CO₄³⁷⁺ as a centred square: a lower bound from the local energy of a combination of Slater functions

An electron moves around these fixed nuclei, with positions (x, y, z) in bohr:
  1: charge 6 at (0, 0, 0)
  2: charge 8 at (0.2, 0, 0)
  3: charge 8 at (0, 0.2, 0)
  4: charge 8 at (−0.2, 0, 0)
  5: charge 8 at (0, −0.2, 0)
E is the ground-state energy. In atomic units, without the constant repulsion between the nuclei, H = −∇²/2 + V, where V is the sum over the nuclei of −(charge)/(distance from the nucleus). Write Δ for ∇².
A variational calculation with many Gaussians gives E ≈ −169.4 (computed). The task is to prove a lower bound without a basis set.

Terms that are alike share a coefficient, and are written as sums:
  Σ is over all the nuclei
  Σ_A is over nucleus 1
  Σ_B is over nuclei 2, 3, 4 and 5
  Σ_K is over the pairs (1, 2), (1, 3), (1, 4) and (1, 5), 0.20 apart
  Σ_L is over the pairs (2, 3), (2, 5), (3, 4) and (4, 5), 0.28 apart
  Σ_T is over the triples (1, 2, 3), (1, 2, 5), (1, 3, 4) and (1, 4, 5)
Inside a sum, a, b and d are the electron's distances from the first, second and third nucleus. So |∇a| = 1 and Δa = 2/a, and c = ∇a·∇b is the cosine of the angle between the directions to the two nuclei. Also r² = x² + y² + z².

For a positive function P, which may have cusps but no kink across a surface, the local energy of φ = P is
  W = Hφ/φ = V − ΔP/(2P).
For any state ψ, integration by parts gives ⟨ψ|H − W|ψ⟩ = ∫|∇ψ − ψ∇φ/φ|²/2 ≥ 0, so E ≥ inf W (Barta's inequality). If P is a linear combination of fixed functions, W ≥ a given bound is one linear constraint on the coefficients for each point, so the best bound comes from linear programs, and needs no integrals. Only a few constraints are active. Adding a multiple of f to P changes W at the rate ((V − W)f − Δf/2)/P. The sum of these rates, weighted by the active constraints' Lagrange multipliers, is the rate at which the best bound starts to change, so it gives the coefficient's sign. The exception is an f that outgrows P far away, as a negative coefficient would then make P negative. Limits are for ε → 0⁺. Where W diverges, the constraint is that its leading coefficient is not negative, and the rates are those of that coefficient. The rates use the printed coefficients. Multipliers and optimized values are only computed. The multipliers add up to 1, apart from those where W diverges, and negligible ones are left out. “Proved” means that P > 0 and W ≥ the bound were verified for all configurations by interval arithmetic on boxes, with 1/r as a coordinate far away, and with each pole bounded through its coefficient. Proved bounds are rounded down, and the gaps and their percentages come from the bounds and E as printed.

Far away, W tends to −k²/2 if P falls off as exp(−kr), so the bound can only approach E if k ≤ √(−2E) ≈ 18.4. Start with equal orbitals on all the nuclei, P = Σ(exp(−17a)). At a nucleus, W has a pole with coefficient 17/P minus the charge. For one nucleus of each kind:
  nucleus 1: P ≈ 1.133, coefficient 9.004
  nucleus 2: P ≈ 1.051, coefficient 8.175
No pole is negative, and E ≥ −235 is proved, which leaves a gap of 66 to the computed E. W is lowest at (0.09, 0.09, 0), 0.13 from nucleus 1, which is constraint (1).

Each new term comes from a scan of simple ones, with exponents and constants sized from the variational calculation. Every candidate in turn is added, with all the coefficients roughly optimized, and is set aside if that fails or makes them very large. One of the rest is picked by how close its bound comes to the computed E, with a penalty for a long formula. The other candidates shown are sampled afterwards, favouring those that gain, but leaving out any that beat it or nearly tie. Pairs of the candidates shown are tried too, though some may be skipped. A pair is kept only if it looks clearly better than those tried that include the term picked and have no tiny coefficient. The search also tries dropping a term that it added earlier. These tries are reported only when they are adopted.

Round 1. About 70 candidates are tried for a term βf, including these:
  f = Σ_K(exp(−30a − 30b)), Δf = Σ_K((−60/a − 60/b + 1800(1 + c)) exp(−30a − 30b)).
  f = Σ_K((a² − b²) exp(−30a)), Δf = Σ_K((−180a + 60b²/a + 900a² − 900b² + 120bc) exp(−30a)).
  f = Σ_K(exp(−13.6a − 3.4b)), Δf = Σ_K((−27.2/a − 6.8/b + 11.56(17 + 8c)) exp(−13.6a − 3.4b)).
  f = Σ_A(a² exp(−30a)), Δf = Σ_A((6 − 180a + 900a²) exp(−30a)).
  f = Σ_T((a + b + d) exp(−5.7a − 5.7b − 5.7d)).
With all the coefficients optimized again:
  f | rate at (1) | best β | bound
  Σ_K(exp(−30a − 30b)) | −0.71 | −2.5 | −233
  Σ_K((a² − b²) exp(−30a)) | 2.2 | 2.7 | −228
  Σ_K(exp(−13.6a − 3.4b)) | 43 | 3.6 | −217
  Σ_A(a² exp(−30a)) | 0.11 | 300 | −224
  Σ_T((a + b + d) exp(−5.7a − 5.7b − 5.7d)) | 21 | 13 | −189
Keep Σ_T((a + b + d) exp(−5.7a − 5.7b − 5.7d)), so that P = Σ(exp(−17a)) + β Σ_T((a + b + d) exp(−5.7a − 5.7b − 5.7d)).
With β = 13, E ≥ −189.2 is proved, which leaves a gap of 20.
At the optimum, the active constraint is:
  (1) (0, 0.133, 0), 0.067 from nucleus 3: multiplier 1

Round 2. About 70 candidates are tried for a term γf, including these:
  f = Σ_K(b exp(−17a)), Δf = Σ_K((2/b − 34b/a + 289b − 34c) exp(−17a)). It outgrows P far away, so γ ≥ 0.
  f = Σ_L(b² exp(−17a) + a² exp(−17b)), Δf = Σ_L((6 − 34b²/a + 289b² − 68bc) exp(−17a) + (6 − 34a²/b + 289a² − 68ac) exp(−17b)). It outgrows P far away, so γ ≥ 0.
  f = z² exp(−17√(0.02 + r²))/(0.02 + r²), Δf = (2/(0.02 + r²) − 119z²/((0.02 + r²)√(0.02 + r²)) − 14z²/(0.02 + r²)² + 289r²z²/(0.02 + r²)² + 85r²z²/((0.02 + r²)²√(0.02 + r²)) + 8r²z²/(0.02 + r²)³) exp(−17√(0.02 + r²)).
  f = Σ_T(exp(−5.7a − 5.7b − 5.7d)).
  f = Σ_K(ab exp(−15a − 15b)), Δf = Σ_K((2a/b + 2b/a − 30a(2 + c) − 30b(2 + c) + 2c + 450ab(1 + c)) exp(−15a − 15b)).
  f = Σ_L(b exp(−17a) + a exp(−17b)), Δf = Σ_L((2/b − 34b/a + 289b − 34c) exp(−17a) + (2/a − 34a/b + 289a − 34c) exp(−17b)). It outgrows P far away, so γ ≥ 0.
  f = Σ_K((a² − b²) exp(−30a)).
With all the coefficients optimized again:
  f | rate at (1) | best γ | bound
  Σ_K(b exp(−17a)) | −4.9 | no gain (meaning under about 1% of what is left to gain)
  Σ_L(b² exp(−17a) + a² exp(−17b)) | −2.2 | no gain
  z² exp(−17√(0.02 + r²))/(0.02 + r²) | −0.57 | −4.9 | −186.2
  Σ_T(exp(−5.7a − 5.7b − 5.7d)) | 4.5 | 4.7 | −174.5
  Σ_K(ab exp(−15a − 15b)) | 0.015 | 220 | −184.0
  Σ_L(b exp(−17a) + a exp(−17b)) | −2.8 | no gain
  Σ_K((a² − b²) exp(−30a)) | 0.50 | 1.2 | −188.6
Keep Σ_T(exp(−5.7a − 5.7b − 5.7d)), so that P = Σ(exp(−17a)) + β Σ_T((a + b + d) exp(−5.7a − 5.7b − 5.7d)) + γ Σ_T(exp(−5.7a − 5.7b − 5.7d)).
With γ = 5 and β = 10, E ≥ −174.6 is proved, which leaves a gap of 5.2.
At the optimum, the active constraints are:
  (1) (0, 0, 0.08), 0.080 from nucleus 1: multiplier 0.64
  (2) (0.16, 0, 0.04), 0.057 from nucleus 2: multiplier 0.36

Round 3. So far k = 17. Try other values in P = Σ(exp(−ka)) + β Σ_T((a + b + d) exp(−ka/3 − kb/3 − kd/3)) + γ Σ_T(exp(−ka/3 − kb/3 − kd/3)), with k/3 rounded up to two digits, optimizing the coefficients for each:
  k = 13: set aside (meaning that the optimization failed, or made a coefficient far larger)
  k = 14: set aside
  k = 16: set aside
  k = 17: −174.5
  k = 18: −174.0
Keep k = 18, so that P = Σ(exp(−18a)) + β Σ_T((a + b + d) exp(−6a − 6b − 6d)) + γ Σ_T(exp(−6a − 6b − 6d)).
With γ = 3.5 and β = 13, E ≥ −174.1 is proved, which leaves a gap of 4.7.
At the optimum, the active constraints are:
  (1) (0, 0.34, 0), 0.14 from nucleus 3: multiplier 0.61
  (2) (0.13, 0, 0), 0.070 from nucleus 2: multiplier 0.39

Round 4. About 70 candidates are tried for a term δf, including these:
  f = Σ_A(exp(−18a)), Δf = Σ_A((324 − 36/a) exp(−18a)).
  f = Σ_B(a³ exp(−18a)), Δf = Σ_B((12a − 144a² + 324a³) exp(−18a)). It outgrows P far away, so δ ≥ 0.
  f = Σ_L((a² − b²) exp(−30a) + (b² − a²) exp(−30b)), Δf = Σ_L((−180a + 60b²/a + 900a² − 900b² + 120bc) exp(−30a) + (60a²/b − 180b − 900a² + 120ac + 900b²) exp(−30b)).
  f = Σ_K((b² − a²) exp(−30b)), Δf = Σ_K((60a²/b − 180b − 900a² + 120ac + 900b²) exp(−30b)).
  f = Σ_A(exp(−30a)), Δf = Σ_A((900 − 60/a) exp(−30a)).
  f = Σ_L(exp(−18a − 9b) + exp(−9a − 18b)), Δf = Σ_L((−36/a − 18/b + 405 + 324c) exp(−18a − 9b) + (−18/a − 36/b + 405 + 324c) exp(−9a − 18b)).
With all the coefficients optimized again:
  f | rates at (1), (2) | weighted sum | best δ | bound
  Σ_A(exp(−18a)) | −0.55, −4.6 | −2.1 | −0.20 | −173.7
  Σ_B(a³ exp(−18a)) | 0.086, −0.031 | 0.040 | 2.0 | −174.0
  Σ_L((a² − b²) exp(−30a) + (b² − a²) exp(−30b)) | 1.6, 2.0 | 1.8 | 1.2 | −172.9
  Σ_K((b² − a²) exp(−30b)) | 0.37, 0.76 | 0.52 | 3.1 | −173.1
  Σ_A(exp(−30a)) | −0.045, −2.8 | −1.1 | −0.28 | −173.7
  Σ_L(exp(−18a − 9b) + exp(−9a − 18b)) | −3.0, 3.1 | −0.62 | no gain
Keep Σ_L((a² − b²) exp(−30a) + (b² − a²) exp(−30b)), so that P = Σ(exp(−18a)) + β Σ_T((a + b + d) exp(−6a − 6b − 6d)) + γ Σ_T(exp(−6a − 6b − 6d)) + δ Σ_L((a² − b²) exp(−30a) + (b² − a²) exp(−30b)).
With δ = 1.2, γ = 3.4 and β = 15.3, E ≥ −173 is proved, which leaves a gap of 3.6.
At the optimum, the active constraints are:
  (1) (0, 0, 0.08), 0.080 from nucleus 1: multiplier 0.74
  (2) (0, 0.14, 0), 0.060 from nucleus 3: multiplier 0.24
  (3) (0, 0.23, 0), 0.030 from nucleus 3: multiplier 0.02

Round 5. About 70 candidates are tried for a term ηf, including these:
  f = Σ_B(a² exp(−30a)), Δf = Σ_B((6 − 180a + 900a²) exp(−30a)).
  f = Σ_A(exp(−30a)).
  f = Σ_A(exp(−18a)/(0.1 + a)), Δf = Σ_A((−36/(a(0.1 + a)) + 324/(0.1 + a) − 2/(a(0.1 + a)²) + 36/(0.1 + a)² + 2/(0.1 + a)³) exp(−18a)).
  f = Σ_L((a + b) exp(−9a − 9b)), Δf = Σ_L((2/a + 2/b − 72 − 18a/b − 18b/a + 162a + 162b − 36c + 162ac + 162bc) exp(−9a − 9b)).
With all the coefficients optimized again:
  f | rates at (1), (2), (3) | weighted sum | best η | bound
  Σ_B(a² exp(−30a)) | −0.018, 0.025, −0.25 | −0.012 | no gain
  Σ_A(exp(−30a)) | −4.7, −2.2, −0.36 | −4.0 | −0.25 | −171.9
  Σ_A(exp(−18a)/(0.1 + a)) | −27, −28, −11 | −27 | −0.027 | −172.2
  Σ_L((a + b) exp(−9a − 9b)) | −0.49, −0.031, −0.77 | −0.39 | −1.8 | −172.4
Keep Σ_A(exp(−30a)), so that P = Σ(exp(−18a)) + β Σ_T((a + b + d) exp(−6a − 6b − 6d)) + γ Σ_T(exp(−6a − 6b − 6d)) + δ Σ_L((a² − b²) exp(−30a) + (b² − a²) exp(−30b)) + η Σ_A(exp(−30a)).
With η = −0.25, δ = 1.3, γ = 3.2 and β = 14.3, E ≥ −172 is proved, which leaves a gap of 2.6.

Round 6. About 70 candidates are tried for a term ζf, including these:
  f = Σ_K(a² exp(−18b)), Δf = Σ_K((6 − 36a²/b + 324a² − 72ac) exp(−18b)). It outgrows P far away, so ζ ≥ 0.
  f = Σ_K((a + b) exp(−9a − 9b)), Δf = Σ_K((2/a + 2/b − 72 − 18a/b − 18b/a + 162a + 162b − 36c + 162ac + 162bc) exp(−9a − 9b)).
  f = exp(−18√(0.05 + r²)), Δf = (324r²/(0.05 + r²) + 18r²/((0.05 + r²)√(0.05 + r²)) − 54/√(0.05 + r²)) exp(−18√(0.05 + r²)).
  f = Σ_A(exp(−60a)), Δf = Σ_A((3600 − 120/a) exp(−60a)).
  f = Σ_K((b² − a²) exp(−30b)).
  f = z² exp(−18√(0.02 + r²))/(0.02 + r²), Δf = (2/(0.02 + r²) − 126z²/((0.02 + r²)√(0.02 + r²)) − 14z²/(0.02 + r²)² + 324r²z²/(0.02 + r²)² + 90r²z²/((0.02 + r²)²√(0.02 + r²)) + 8r²z²/(0.02 + r²)³) exp(−18√(0.02 + r²)).
  f = Σ_B(a² exp(−30a)).
With all the coefficients optimized again:
  f | best ζ | bound
  Σ_K(a² exp(−18b)) | no gain
  Σ_K((a + b) exp(−9a − 9b)) | 1.1 | −171.79
  exp(−18√(0.05 + r²)) | 4.2 | −171.44
  Σ_A(exp(−60a)) | 0.046 | −171.63
  Σ_K((b² − a²) exp(−30b)) | no gain
  z² exp(−18√(0.02 + r²))/(0.02 + r²) | 0.57 | −171.30
  Σ_B(a² exp(−30a)) | no gain
Keep z² exp(−18√(0.02 + r²))/(0.02 + r²), so that P = Σ(exp(−18a)) + β Σ_T((a + b + d) exp(−6a − 6b − 6d)) + γ Σ_T(exp(−6a − 6b − 6d)) + δ Σ_L((a² − b²) exp(−30a) + (b² − a²) exp(−30b)) + η Σ_A(exp(−30a)) + ζz² exp(−18√(0.02 + r²))/(0.02 + r²).
With ζ = 0.6, η = −0.29, δ = 1.5, γ = 3.15 and β = 11.9, E ≥ −171.36 is proved, which leaves a gap of 2.0.
At the optimum, the active constraints are:
  (1) (0, 0.28, 0.1), 0.13 from nucleus 3: multiplier 0.49
  (2) (0, 0.11, 0), 0.090 from nucleus 3: multiplier 0.4
  (3) (0, 0, 0.09), 0.090 from nucleus 1: multiplier 0.11
  (4) (0.2 + ε, 0, 0), on nucleus 2: the coefficient of 1/ε in W, multiplier 0.73
  (5) (ε, 0, 0), on nucleus 1: the coefficient of 1/ε in W, multiplier 0.37

Round 7. About 60 candidates are tried for a term κf, including these:
  f = Σ_K((a − b)² exp(−9a − 9b)), Δf = Σ_K((4(a − b)/a − 18(a − b)²/a − 4(a − b)/b − 18(a − b)²/b + 4(1 − c) + 162(1 + c)(a − b)²) exp(−9a − 9b)).
  f = Σ_L(b² exp(−18a) + a² exp(−18b)), Δf = Σ_L((6 − 36b²/a + 324b² − 72bc) exp(−18a) + (6 − 36a²/b + 324a² − 72ac) exp(−18b)). It outgrows P far away, so κ ≥ 0.
  f = Σ_T(abd exp(−6a − 6b − 6d)). It outgrows P far away, so κ ≥ 0.
  f = Σ_B(a exp(−18a)), Δf = Σ_B((2/a − 72 + 324a) exp(−18a)).
With all the coefficients optimized again:
  f | rates at (1), (2), (3), (4), (5) | weighted sum | best κ | bound
  Σ_K((a − b)² exp(−9a − 9b)) | 0.021, −0.38, 0.037, 0.036, 0.093 | −0.077 | −3.0 | −171.14
  Σ_L(b² exp(−18a) + a² exp(−18b)) | 3.7, −2.0, −0.63, 0.82, −0.014 | 1.5 | 0.17 | −171.21
  Σ_T(abd exp(−6a − 6b − 6d)) | 0.049, −0.010, −0.0046, −0.0042, −0.0039 | 0.015 | 7.5 | −171.25
  Σ_B(a exp(−18a)) | 2.9, −0.0017, −0.55, −0.54, −0.036 | 0.95 | 1.3 | −170.94
Keep Σ_B(a exp(−18a)), so that P = Σ(exp(−18a)) + β Σ_T((a + b + d) exp(−6a − 6b − 6d)) + γ Σ_T(exp(−6a − 6b − 6d)) + δ Σ_L((a² − b²) exp(−30a) + (b² − a²) exp(−30b)) + η Σ_A(exp(−30a)) + ζz² exp(−18√(0.02 + r²))/(0.02 + r²) + κ Σ_B(a exp(−18a)).
With κ = 1.3, ζ = 1.5, η = −0.27, δ = 1, γ = 3.9 and β = 12.6, E ≥ −170.99 is proved, which leaves a gap of 1.6.
At the optimum, the active constraints are:
  (1) (0, 0.157, 0.077), 0.088 from nucleus 3: multiplier 0.67
  (2) (0.002, 0.057, 0.05), 0.076 from nucleus 1: multiplier 0.33
  (3) (0.2 + ε, 0, 0), on nucleus 2: the coefficient of 1/ε in W, multiplier 0.66
  (4) (ε, 0, 0), on nucleus 1: the coefficient of 1/ε in W, multiplier 0.42

Round 8. About 60 candidates are tried for a term νf, including these:
  f = Σ_L(ab exp(−9a − 9b)), Δf = Σ_L((2a/b + 2b/a − 18a(2 + c) − 18b(2 + c) + 2c + 162ab(1 + c)) exp(−9a − 9b)). It outgrows P far away, so ν ≥ 0.
  f = Σ_L(b² exp(−18a) + a² exp(−18b)). It outgrows P far away, so ν ≥ 0.
  f = Σ_B(a² exp(−30a)).
  f = Σ_L(b exp(−18a) + a exp(−18b)), Δf = Σ_L((2/b − 36b/a + 324b − 36c) exp(−18a) + (2/a − 36a/b + 324a − 36c) exp(−18b)).
  f = Σ_L(exp(−15a − 15b)), Δf = Σ_L((−30/a − 30/b + 450 + 450c) exp(−15a − 15b)).
With all the coefficients optimized again:
  f | rates at (1), (2), (3), (4) | weighted sum | best ν | bound
  Σ_L(ab exp(−9a − 9b)) | −0.0043, −0.031, −0.023, −0.0064 | −0.031 | no gain
  Σ_L(b² exp(−18a) + a² exp(−18b)) | −1.1, −0.84, 0.74, −0.013 | −0.53 | no gain
  Σ_B(a² exp(−30a)) | 0.052, −0.017, −0.00013, −0.00058 | 0.029 | 16 | −170.70
  Σ_L(b exp(−18a) + a exp(−18b)) | −1.6, −3.0, 2.6, −0.064 | −0.37 | −0.49 | −170.82
  Σ_L(exp(−15a − 15b)) | −0.22, −0.42, 0.094, −0.015 | −0.23 | −1.2 | −170.74
Keep Σ_B(a² exp(−30a)), so that P = Σ(exp(−18a)) + β Σ_T((a + b + d) exp(−6a − 6b − 6d)) + γ Σ_T(exp(−6a − 6b − 6d)) + δ Σ_L((a² − b²) exp(−30a) + (b² − a²) exp(−30b)) + η Σ_A(exp(−30a)) + ζz² exp(−18√(0.02 + r²))/(0.02 + r²) + κ Σ_B(a exp(−18a)) + ν Σ_B(a² exp(−30a)).
With ν = 16, κ = 0.7, ζ = 1.7, η = −0.27, δ = 1, γ = 4 and β = 12.9, E ≥ −170.75 is proved, which leaves a gap of 1.4.

In all, P = Σ(exp(−18a)) + 12.9 Σ_T((a + b + d) exp(−6a − 6b − 6d)) + 4 Σ_T(exp(−6a − 6b − 6d)) + Σ_L((a² − b²) exp(−30a) + (b² − a²) exp(−30b)) − 0.27 Σ_A(exp(−30a)) + 1.7z² exp(−18√(0.02 + r²))/(0.02 + r²) + 0.7 Σ_B(a exp(−18a)) + 16 Σ_B(a² exp(−30a))
gives E ≥ −170.75. The gap is 0.80% of the binding energy, −E.